Klein–Gordon levels of a spinless particle in an inverse square root, from both sides

In the continuum in two dimensions (ħ = c = 1, unit mass), (E − V)²ψ = (1 − ∇²)ψ with V = −0.8/√r. Bound the lowest positive E for |m| = 1, |m| = 2 and |m| = 3. Errors are relative to the binding energy 1 − E.

Bounds are rounded outwards (lower ones down, upper ones up). Errors come from the printed numbers.

In each sector, and for any φ(r), completing a square gives 1 − ∇² ≥ M = 1 + φ′ + (2|m| + 1)φ/r − φ². A solution needs (E − V)² ≥ M somewhere, and V ≤ 0, so E ≥ inf L with L = V + √M. From above, a trial energy E < 1 is at or above the level once ⟨(E − V)²⟩ ≥ 1 + ⟨p²⟩ in some state, so any reduced radial function u gives E ≤ ⟨V⟩ + √(1 + ⟨p²⟩ − ⟨V²⟩ + ⟨V⟩²). From a simple start, and with coefficients from convex optimization, each step adds the term that does best and can be rounded and proved in interval arithmetic, with near ties going to the shorter formula. A few of the others, picked by rank, are compared with it, using unrounded and uncertified optima. The tables give L at a few radii, the lower bound's error, and the time to round and prove it. Errors are measured from the middle of a validated node count's interval.

Take |m| = 1.
1. With φ = 0.5, M = 1.5/r + 0.75 and L ≥ 0.655, tightest at r ≈ 2.7.
2. Adding r/(2 + r) removes 95% of the error. That gain would be 93% as large with r/√(25 + r²) and 62% with e^(−0.1r). With φ = 0.327 + 0.2832r/(2 + r), M = 0.981/r + 0.893071 + 1.1328/(2 + r) − 0.1852128r/(2 + r) − 0.2832r/(2 + r)² − 0.08020224r²/(2 + r)² and L ≥ 0.66607, tightest at r ≈ 0.91 and 3.8.
3. Adding e^(−0.5r) removes 78% of the error. That gain would be 90% as large with r/(25 + r²) and 29% with r/(4 + r²). With φ = 0.21 + 0.4399r/(2 + r) + 0.1061e^(−0.5r), M = 0.63/r + 0.9559 + 1.7596/(2 + r) − 0.184758r/(2 + r) + 0.3183e^(−0.5r)/r − 0.097612e^(−0.5r) − 0.4399r/(2 + r)² − 0.19351201r²/(2 + r)² − 0.09334678r e^(−0.5r)/(2 + r) − 0.01125721e^(−r) and L ≥ 0.66653, tightest at r ≈ 3.4 and 8.4.
4. Adding r/(25 + r²) removes 71% of the error. That gain would be 83% as large with r e^(−2r) and 42% with r/(1 + r). With φ = −0.03 + 0.673r/(2 + r) + 0.3389e^(−0.5r) + 0.54225r/(25 + r²), φ′ + 3φ/r = −0.09/r + 0.673(8 + 3r)/(2 + r)² + 0.16945(6/r − 1)e^(−0.5r) + 1.0845(50 + r²)/(25 + r²)² and L ≥ 0.666622, tightest at r ≈ 2.5 and 5.5.
A node count gives 0.6666600 < E < 0.6666601.
step | L(0.8) | L(1.9) | L(3.4) | L(5.5) | L(9) | error | time
1 | 0.726 | 0.660 | 0.658 | 0.670 | 0.691 | 3.5% | 10 ms
2 | 0.66619 | 0.66670 | 0.66612 | 0.66676 | 0.67076 | 0.18% | 80 ms
3 | 0.66656 | 0.66683 | 0.66653 | 0.66661 | 0.66655 | 0.039% | 0.2 s
4 | 0.666649 | 0.666649 | 0.666630 | 0.666623 | 0.666759 | 0.011% | 0.3 s
u = r^(3/2) e^(−0.51r) has ⟨p²⟩ = 0.2601, ⟨V⟩ = −√102 √π/40 ≈ −0.447523 and ⟨V²⟩ = 0.2176, so the root is about 1.114799 and E ≤ 0.66728 (0.19%). u = r^1.65 e^(−0.557r) has ⟨p²⟩ ≈ 0.257519, ⟨V⟩ ≈ −0.447596 and ⟨V²⟩ ≈ 0.216048, so the root is about 1.114367 and E ≤ 0.66678 (0.036%). The Schrödinger level, near 0.6792 with its rest mass, is too high by about 3.8%.

Take |m| = 2.
1. With φ = 0.42, M = 2.1/r + 0.8236 and L ≥ 0.7567, tightest at r ≈ 5.8.
2. Adding r/(5 + r) removes 98% of the error. That gain would be 96% as large with e^(−0.2r). With φ = 0.264 + 0.273r/(5 + r), M = 1.32/r + 0.930304 + 1.638/(5 + r) − 0.144144r/(5 + r) − 0.273r/(5 + r)² − 0.074529r²/(5 + r)² and L ≥ 0.76188, tightest at r ≈ 3.5 and 7.8.
3. Adding r e^(−0.5r) removes 81% of the error. That gain would be 86% as large with e^(−0.2r). With φ = 0.242 + 0.30632r/(5 + r) + 0.01243r e^(−0.5r), φ′ + 5φ/r = 1.21/r + 1.5316(6 + r)/(5 + r)² + 0.006215(12 − r)e^(−0.5r) and L ≥ 0.761976, tightest at r ≈ 4.3 and 10.
A node count gives 0.7619983 < E < 0.7619984.
step | L(2) | L(4.2) | L(6.5) | L(9.6) | L(10) | error | time
1 | 0.8031 | 0.7601 | 0.7570 | 0.7628 | 0.7637 | 2.2% | 20 ms
2 | 0.76318 | 0.76192 | 0.76191 | 0.76195 | 0.76198 | 0.050% | 70 ms
3 | 0.762180 | 0.761976 | 0.761990 | 0.761980 | 0.761977 | 0.0094% | 0.2 s
u = r^(5/2) e^(−0.42r) has ⟨p²⟩ = 0.1764, ⟨V⟩ = −63√21 √π/1600 ≈ −0.319820 and ⟨V²⟩ = 0.10752, so the root is about 1.082204 and E ≤ 0.76239 (0.16%). u = r^2.84 e^(−0.475r) has ⟨p²⟩ ≈ 0.1755269, ⟨V⟩ ≈ −0.3200607 and ⟨V²⟩ ≈ 0.1070423, so the root is about 1.0820922 and E ≤ 0.762032 (0.014%).

Take |m| = 3.
1. With φ = 0.37, M = 2.59/r + 0.8631 and L ≥ 0.8061, tightest at r ≈ 9.1.
2. Adding 1/(10 + r) removes 98% of the error. That gain would be 98% as large with e^(−0.1r). With φ = 0.499 − 2.565/(10 + r), M = 3.493/r + 0.750999 − 17.955/(r(10 + r)) + 2.55987/(10 + r) − 4.014225/(10 + r)² and L ≥ 0.80929, tightest at r ≈ 7.5 and 16.
3. Adding e^(−0.5r) removes 82% of the error. That gain would be 92% as large with r/√(4 + r²). With φ = 0.4972 − 2.5345/(10 + r) − 0.042e^(−0.5r), M = 3.4804/r + 0.75279216 − 17.7415/(r(10 + r)) + 2.5203068/(10 + r) − 0.294e^(−0.5r)/r + 0.0627648e^(−0.5r) − 3.88919025/(10 + r)² − 0.212898e^(−0.5r)/(10 + r) − 0.001764e^(−r) and L ≥ 0.809356, tightest at r ≈ 5.8 and 12.
A node count gives 0.8093709 < E < 0.8093710.
step | L(4) | L(7) | L(10) | L(14) | L(20) | error | time
1 | 0.8291 | 0.8081 | 0.8063 | 0.8100 | 0.8174 | 1.7% | 10 ms
2 | 0.81078 | 0.809297 | 0.809318 | 0.809301 | 0.809342 | 0.042% | 80 ms
3 | 0.809428 | 0.809360 | 0.809360 | 0.809363 | 0.809514 | 0.0078% | 0.2 s
u = r^(7/2) e^(−0.37r) has ⟨p²⟩ = 0.1369, ⟨V⟩ = −429√74 √π/25600 ≈ −0.255510 and ⟨V²⟩ = 296/4375 ≈ 0.067657, so the root is about 1.065142 and E ≤ 0.80964 (0.14%). u = r^4.04 e^(−0.427r) has ⟨p²⟩ ≈ 0.1373051, ⟨V⟩ ≈ −0.2560937 and ⟨V²⟩ ≈ 0.0676436, so the root is about 1.0654790 and E ≤ 0.809386 (0.0079%).

Without the node counts, the best bounds above put the steps from one of these levels to the next between 0.09519 and 0.09541, and between 0.047324 and 0.047410.